Bose–Bose mixture on the simple cubic lattice at filling 1/2 + 1/4

Each site of the infinite simple cubic lattice holds any number of bosons a and b, with n = n_a + n_b. A site has 6 neighbours.
H = −Σ_⟨ij⟩ K_ij + Σ u_i, with K_ij = a_i†a_j + b_i†b_j + h.c. and u = 5n_a(n_a − 1) + 5n_b(n_b − 1) + (15/2)n_a n_b.
Bound e, the lowest energy per site at mean density ⟨n_a⟩ = 1/2 and ⟨n_b⟩ = 1/4.

Bounds and percentage ranges are rounded outwards (lower ends down, upper ends up), and the tail's coefficients down. Gaps and other percentages come from the printed numbers.

Anderson's bound writes H as a sum of overlapping cluster Hamiltonians h, each at least its lowest level. A chemical potential handles the density: replacing u by v = u + 2n_a + 2.82n_b shifts e by 1.705. Each h conserves N = Σ n, so small N can be diagonalized (levels at or near the minimum are rounded down, to certified floors). For the tail of large N, h is bounded by a sum of one-site floors, since ±K_ij ≤ n_i + n_j, and minimizing over the composition gives u ≥ (35/8)n² − 5n. Of the coefficients of n_a and n_b, the lower is used for n.
A bond has h = −K₁₂ + (1/6)(v₁ + v₂). On |a, b⟩, |ab, 0⟩ (symmetrized) it is [241/300, −2; −2, 154/75]. For N = 0…3 the lowest levels, with their (N_a, N_b), are 0, −0.6667 (1, 0), −0.6671 (1, 1), −0.046 (2, 1). For whole n the floor is (35/48)n² − 1.5n ≥ 0.7n − 89/60 on each end, so h ≥ 0.7N − 89/30, which is at least −0.1667 from N = 4 on. So e ≥ −1.705 + 3 × (−0.6671) ≥ −3.707.

For the star of bonds around a site, let h be 0.55u + 0.69n_a + 0.87n_b at the centre, plus the mean of 0.45u + 0.76n_a + 0.92n_b − 3K over its 6 neighbours. For N = 0…9 the lowest levels, with their (N_a, N_b), are 0, −0.848 (1, 0), −1.336 (2, 0), −1.662 (2, 1), −1.874 (3, 1), −1.9675 (3, 2), −1.9678 (4, 2), −1.851 (4, 3), −1.635 (5, 3), −1.302 (5, 4), and none is below −0.867 from there to N = 15. For whole n the floor is 2.40625n² − 5.06n ≥ n − 3.65375 on the centre and 0.32812n² − (449/600)n ≥ n − 2.29192 on each of 6 tips, so h ≥ N − 17.406, which is at least −1.406 from N = 16 on. The stars add up to H with u replaced by u + 1.45n_a + 1.79n_b, so e ≥ −1.1725 − 1.9678 ≥ −3.141.

Trial states bound e from above. The best Gutzwiller product of one-site states that was found has probabilities P(0), P(1), … ≈ 0.368, 0.520, 0.106, 0.006, <0.001, … with |⟨a⟩| = 0.66 and |⟨b⟩| = 0.47. From its unrounded amplitudes, on-site energy 1.0882 and hopping −3.9736 give e ≤ −2.885. Products of clusters of 2 sites, holding 1/6 of the bonds, give −2.893. Those of 3 sites, holding 2/9 of the bonds, give −2.896.

In the table, a cluster's bonds first have equal weights within a class, each with its share of its ends. Then each u, n_a, n_b and bond gets its own weight. The chemical potential is optimized for every entry. Sectors up to the listed N are certified one by one, on symmetric states, which hold the lowest level by Perron–Frobenius. An asterisk means that the tail's floor is reached, so a higher N could do better. Gaps from the reweighted bounds to −2.896 are relative to T = 3.97, the size of the hopping energy in the cluster product.
clusters | sites | N ≤ | states in the largest sector | e ≥ (equal) | e ≥ (reweighted) | gap | seconds
bonds | 2 | 18 | 50 | −3.706 | −3.706 | 20% | 1
pairs of adjacent bonds | 3 | 7 | 78 | −3.471 | −3.466 | 14% | 0.6
4-rings | 4 | 8 | 177 | −3.398 | −3.398 | 13% | 0.6
stars | 7 | 14 | 11984 | −3.145 | −3.140* | 6.1% | 25

For the stars, leaving the weights of n or of u unoptimized gives −3.141 or −3.143. With all weights free, also making equivalent sites agree on every P(n) up to n = 4 adds nothing visible. Thus −3.140 ≤ e ≤ −2.896, and the Gutzwiller bound is too high by 0.27% to 6.5% of T.

With the hopping scaled by s, using reweighted 4-rings:
s | e ≥ | Gutzwiller e ≤
1/4 | −0.567 | −0.381
1/2 | −1.406 | −1.048
3/4 | −2.372 | −1.920
5/4 | −4.454 | −3.898
3/2 | −5.529 | −4.938
2 | −7.710 | −7.069
As e is concave in s, the true hopping energy at s = 1 is at least (−7.71 + 2.896)/1 = −4.814 and at most (−2.896 + 0.567)/0.75 < −3.105.